Density-matrix conditions for an 11-site piece of the triangular lattice in the attractive Hubbard model

The sites, with one orbital each, lie on a triangular grid:

 1   2       3   4
   5   6   7   8
         9
      10  11

The 16 nearest-neighbour bonds are 1–2, 3–4, 5–6–7–8, 9–10–11, 1–5, 2–5, 2–6, 3–7, 3–8, 4–8, 6–9, 7–9 and 9–11. The Hamiltonian is H = −t Σ hᵢⱼ + U Σ nᵢ↑nᵢ↓, where hᵢⱼ = Σσ (c†ᵢσ cⱼσ + h.c.) hops along a bond. Here t = 1 and U = −6, so energies are in units of t.

We bound E₀, the lowest energy of this finite lattice model with six electrons and any spin, by minimizing ⟨H⟩ under conditions that every two-electron density matrix obeys. The dual solutions are verified in interval arithmetic.

Bounds are rounded outwards (lower ones down, upper ones up). Gaps, gains and their percentages come from the printed numbers.

The one-electron levels are −3.177, −2.414, −2, −0.678, 0.414, 1 (four times), 1.856 and 2, so six free electrons close a shell below a gap of 1.322. The best determinant found gives E₀ ≤ −22.052 and a Lanczos vector of spin 0 over 27,225 determinants gives E₀ ≤ −24.064, a correlation energy of 2.012.

Averaged over spin rotations and the 16 permutations of the sites that preserve H, the one- and two-electron density matrices have 764 distinct entries, which fix ⟨H⟩ and are tied by ⟨Σnᵢ⟩ = 6 and ⟨c†c(Σnᵢ − 6)⟩ = 0. Condition D asks for ⟨A†A⟩ ≥ 0 for every combination A of products cc, which gives blocks of 66 singlet and 55 triplet pairs. Alone, it lets all 15 electron pairs take the ground state of two electrons with the one-body terms divided by 5. That energy is at least −6.0958 for a singlet and −1.1184 for a triplet, so E₀ ≥ 15×(−6.0958) = −91.4370.

Q does the same for c†c†, and G for c†c less a constant, with 121 charge and 121 spin operators. T1 and T2 ask for ⟨A†A + AA†⟩ ≥ 0 with A made of ccc or of c†cc, in which three-electron terms cancel. Here their terms lie on at most two sites or on one of the 22 connected triples. Symmetry splits the blocks further.

conditions | largest block | seconds | E₀ ≥ | gap/correlation energy
DQ | 24 | 0.8 | −91.354 | 3344%
DG | 37 | 1.6 | −24.315 | 12%
DQG | 37 | 1.6 | −24.306 | 12%
DQG + T1 | 44 | 2.0 | −24.291 | 11%
DQG + T2 terms within a bond | 38 | 1.7 | −24.295 | 11%
DQG + T2 terms on any two sites | 101 | 2.8 | −24.164 | 5.0%
DQG + T1 + T2 | 137 | 4.8 | −24.122 | 2.9%

The optima found violate the missing conditions by these lowest eigenvalues, for A with a unit vector of coefficients over distinct products of spin orbitals.

optimum | Q (singlet, triplet) | G (charge, spin) | T1 (spin ½, 3/2) | T2 (spin ½, 3/2)
D | −0.69, −0.65 | −3.2, −3.9 | −1.2, −1.2 | −3.9, −3.9
DQ | imposed | −1.9, −2.1 | −0.33, −0.22 | −2.1, −2.1
DG | −0.041, ≥ 0 | imposed | −0.039, ≥ 0 | −0.058, −0.024
DQG | imposed | imposed | −0.025, ≥ 0 | −0.052, −0.025
DQG + T1 | imposed | imposed | imposed | −0.049, −0.020

A most violated T2 operator at the DQG optimum has 10%, 69% and 21% of its weight on one, two and three sites. Of the 0.184 that T1 and T2 gain together, T1 alone brings 8% and T2 within bonds 6%. Taking one block out of DQG lowers its unrounded bound by 66.533 for G's spin block, 0.051 for D's singlets, 0.038 for G's charge block, 0.010 for Q's singlets and 0.003 for D's triplets, and by under 0.001 for Q's triplets. Some of the uncertified optimal moments compare with the symmetry-averaged trial state's as follows.

moment | DQ | DQG | all five | trial state
⟨n₁⟩ | 0.297 | 0.328 | 0.317 | 0.312
⟨n₂⟩ | 0.664 | 0.653 | 0.663 | 0.676
⟨n₆⟩ | 0.780 | 0.546 | 0.467 | 0.428
⟨n₉⟩ | 0.785 | 0.885 | 0.944 | 0.965
⟨n₁₀⟩ | 0.202 | 0.377 | 0.418 | 0.426
⟨n₁↑n₁↓⟩ | 0.731 | 0.111 | 0.103 | 0.100
⟨n₂↑n₂↓⟩ | 1.637 | 0.240 | 0.242 | 0.247
⟨n₆↑n₆↓⟩ | 1.917 | 0.190 | 0.148 | 0.131
⟨n₉↑n₉↓⟩ | 1.935 | 0.347 | 0.370 | 0.379
⟨n₁₀↑n₁₀↓⟩ | 0.497 | 0.137 | 0.150 | 0.152
⟨h₁₂⟩ | 0.136 | 0.664 | 0.672 | 0.681
⟨h₂₅⟩ | 0.202 | 0.949 | 0.975 | 0.996
⟨h₂₆⟩ | 0.201 | 0.699 | 0.692 | 0.684
⟨h₆₇⟩ | 0.211 | 0.493 | 0.413 | 0.355
⟨h₆₉⟩ | 0.213 | 0.641 | 0.581 | 0.538
⟨S₁·S₂⟩ | −0.009 | −0.034 | −0.035 | −0.036
⟨S₂·S₅⟩ | −0.013 | −0.054 | −0.057 | −0.060
⟨S₂·S₆⟩ | −0.012 | −0.033 | −0.035 | −0.035
⟨S₆·S₇⟩ | −0.013 | −0.017 | −0.016 | −0.013
natural occupation 2 | 0.872 | 1.622 | 1.605 | 1.614
natural occupation 3 | 0.776 | 1.401 | 1.514 | 1.552
natural occupation 4 | 0.628 | 0.275 | 0.262 | 0.243
natural occupation 5 | 0.588 | 0.178 | 0.176 | 0.178

As U varies, the first three rungs give these lower bounds.

U | best determinant | trial spin | E₀ ≤ | DQ | DG | DQG | last gap/correlation energy
−4 | −18.759 | 0 | −20.199 | −62.005 | −20.340 | −20.323 | 8.6%
1 | −14.3425 | 0 | −14.4191 | −14.614 | −14.4263 | −14.4237 | 6.0%
2 | −13.506 | 0 | −13.795 | −14.315 | −13.824 | −13.813 | 6.2%
4 | −11.844 | 0 | −12.865 | −14.004 | −12.968 | −12.933 | 6.7%
8 | −9.167 | 0 | −11.773 | −13.750 | −12.064 | −11.986 | 8.2%
16 | −7.429 | 0 | −10.824 | −13.581 | −11.392 | −11.275 | 13%